Testing whether energies add for a quadratic-plus-quartic potential on the line

A particle on the line has H = −d²/dx² + V with V = x⁴/4 + 9x² (ħ²/2m = 1). E₀ is its lowest energy. The ground state has no node, so work among even states. By symmetry all formulas are written for x > 0. Let e₁ and e₂ be the corresponding energies with V replaced by V₁ = x⁴/4 and by V₂ = 9x². Prove or refute the claim E₀ ≥ e₁ + e₂.

Bounds are rounded outwards (lower ones down, upper ones up). Percentages and bounds on e₁ + e₂ come from the rounded numbers as printed.

Adding the two Hamiltonians counts the kinetic energy twice, so the claim is not automatic. For real W(x), integrating ‖ψ′ + Wψ‖² by parts gives H = A†A + U, with A = d/dx + W and U = V + W′ − W² (W(0) = 0 leaves no boundary term). As A†A ≥ 0, H ≥ inf U, and a number lies under U if the difference can be written with no negative term.

For V₁. With W = ax, U = x⁴/4 − a²x² + a, and inf U is largest near a = 0.630. For W = 2x/3,
  W′ = 2/3 and W² = 4x²/9
  U = x⁴/4 − 4x²/9 + 2/3
  U − 38/81 = x⁴/4 − 4x²/9 + 16/81 = (1/4)(x² − 8/9)² ≥ 0
so e₁ ≥ 38/81 > 0.46.

For V₂. With W = ax, U = (9 − a²)x² + a, and inf U is largest near a = 3.00. For W = 3x,
  W′ = 3 and W² = 9x²
  U = 3
so e₂ ≥ 3.

For V. The state ψ = e^(−ax²/2) has ⟨xⁿ⁺²⟩/⟨xⁿ⟩ = (n + 1)/(2a), and kinetic energy a/2. So ⟨H⟩ = a/2 + 3/(16a²) + 9/(2a), which has a minimum near a = 3.04, and a = 3 gives E₀ ≤ 3/2 + 1/48 + 3/2 = 145/48 < 3.03.

So E₀ ≤ 3.03 < 3.46 ≤ e₁ + e₂, and the claim is false. Numerically (uncertified) e₁ ≈ 0.668, e₂ ≈ 3.000 and E₀ ≈ 3.021, so the sum is off by 21% of the zero-point energy.